Energy bounds for the spin-½ Heisenberg chain with Fibonacci bonds

An infinite chain has spins Sₙ of length ½ (ħ = 1). A bond of type A adds Sₙ·Sₙ₊₁ to H, and one of type B adds −2 Sₙ·Sₙ₊₁. The letters are those of the infinite word that A → AB, B → A generates. Bound the ground-state energy per site, e.

Bounds are rounded outwards (lower ones down, upper ones up). Gaps come from the printed bounds.

The word begins ABAABABAABAABABAABABAABA. The letter counts transform by [[1, 1], [1, 0]], with leading eigenvalue (1 + √5)/2, so A and B have frequencies (−1 + √5)/2 and (3 − √5)/2. Counting longer words in the substituted ones gives theirs likewise. Share each term equally among the windows of three spins that hold it. H is the sum of the windows' operators, so e is at least the mean of their lowest levels.

bonds | frequency | operator | lowest level
AA | −2 + √5 | 0.5 S₁·S₂ + 0.5 S₂·S₃ | −0.5
AB | (3 − √5)/2 | 0.5 S₁·S₂ − S₂·S₃ | (1 − 2√7)/8 ≈ −0.5364
BA | (3 − √5)/2 | −S₁·S₂ + 0.5 S₂·S₃ | (1 − 2√7)/8 ≈ −0.5364

So e ≥ −0.5279.

On four spins equal shares give −0.5210. Shares may depend on the word, if they still add up along the chain. These optimized and rounded ones do better:

bonds | frequency | operator | lowest level
AAB | −2 + √5 | 0.4 S₁·S₂ + 0.6 S₂·S₃ − S₃·S₄ | −0.707357
ABA | (3 − √5)/2 | 0 | 0
BAA | −2 + √5 | −S₁·S₂ + 0.6 S₂·S₃ + 0.4 S₃·S₄ | −0.707357
BAB | (7 − 3√5)/2 | −S₁·S₂ + S₂·S₃ − S₃·S₄ | (1 − 2√7)/4 ≈ −1.072876

So e ≥ −0.4905.

On five spins equal shares give −0.4993. These optimized and rounded ones do better:

bonds | frequency | operator | lowest level
AABA | −2 + √5 | 0.1 S₁·S₂ + 0.15 S₂·S₃ − 0.3 S₃·S₄ + 0.05 S₄·S₅ | −0.2155
ABAA | −2 + √5 | 0.05 S₁·S₂ − 0.3 S₂·S₃ + 0.15 S₃·S₄ + 0.1 S₄·S₅ | −0.2155
ABAB | (7 − 3√5)/2 | 0.05 S₁·S₂ − 0.55 S₂·S₃ + 0.45 S₃·S₄ − 0.45 S₄·S₅ | −0.5145
BAAB | −2 + √5 | −0.7 S₁·S₂ + 0.7 S₂·S₃ + 0.7 S₃·S₄ − 0.7 S₄·S₅ | −(7 + 7√21)/40 ≈ −0.9770
BABA | (7 − 3√5)/2 | −0.45 S₁·S₂ + 0.45 S₂·S₃ − 0.55 S₃·S₄ + 0.05 S₄·S₅ | −0.5145

So e ≥ −0.4826.

From above, cut the chain into blocks in symmetrized ground states, so that cut bonds average to zero. For example, open blocks have ground energies −0.750 for A, −0.500 for B, −1.432 for AAB, −1.732 for ABA and −1.541 for BAB. Optimized cuts give e ≤ −0.331 for blocks of up to 2 spins, −0.402 for 4, −0.420 for 6, −0.431 for 8, −0.438 for 10, −0.442 for 12 and −0.446 for 14. With up to six, the main blocks are AABAB (22% of the spins), BABAA (22%) and ABABA (18%). After 15 substitutions A and B become blocks of 1597 and 987 spins that tile the chain with the frequencies of A and B. On them, matrix-product states of bond dimension 16 have energies of at most −741.31 and −458.10, so the mean energy over the mean length gives e ≤ −0.4641.

In the optimized lower bounds below, each window may pass to the next any operator on their common spins, which can beat the shares printed above. A gap is the distance to −0.4641, as a fraction of |e| ≈ 0.4641.

spins | words | equal shares | gap | optimized | gap | time
3 | 3 | −0.5279 | 14% | −0.5279 | 14% | 0.09 s
4 | 4 | −0.5210 | 12% | −0.4904 | 5.7% | 0.1 s
5 | 5 | −0.4993 | 7.6% | −0.477 | 2.8% | 0.3 s
6 | 6 | −0.497 | 7.1% | −0.475 | 2.3% | 0.4 s
7 | 7 | −0.490 | 5.6% | −0.4698 | 1.2% | 0.8 s
8 | 8 | −0.488 | 5.1% | −0.4692 | 1.1% | 2 s

Hence −0.4692 ≤ e ≤ −0.4641. The lower bound comes from the optimized windows of eight spins in this table, by a separate certificate that is not printed.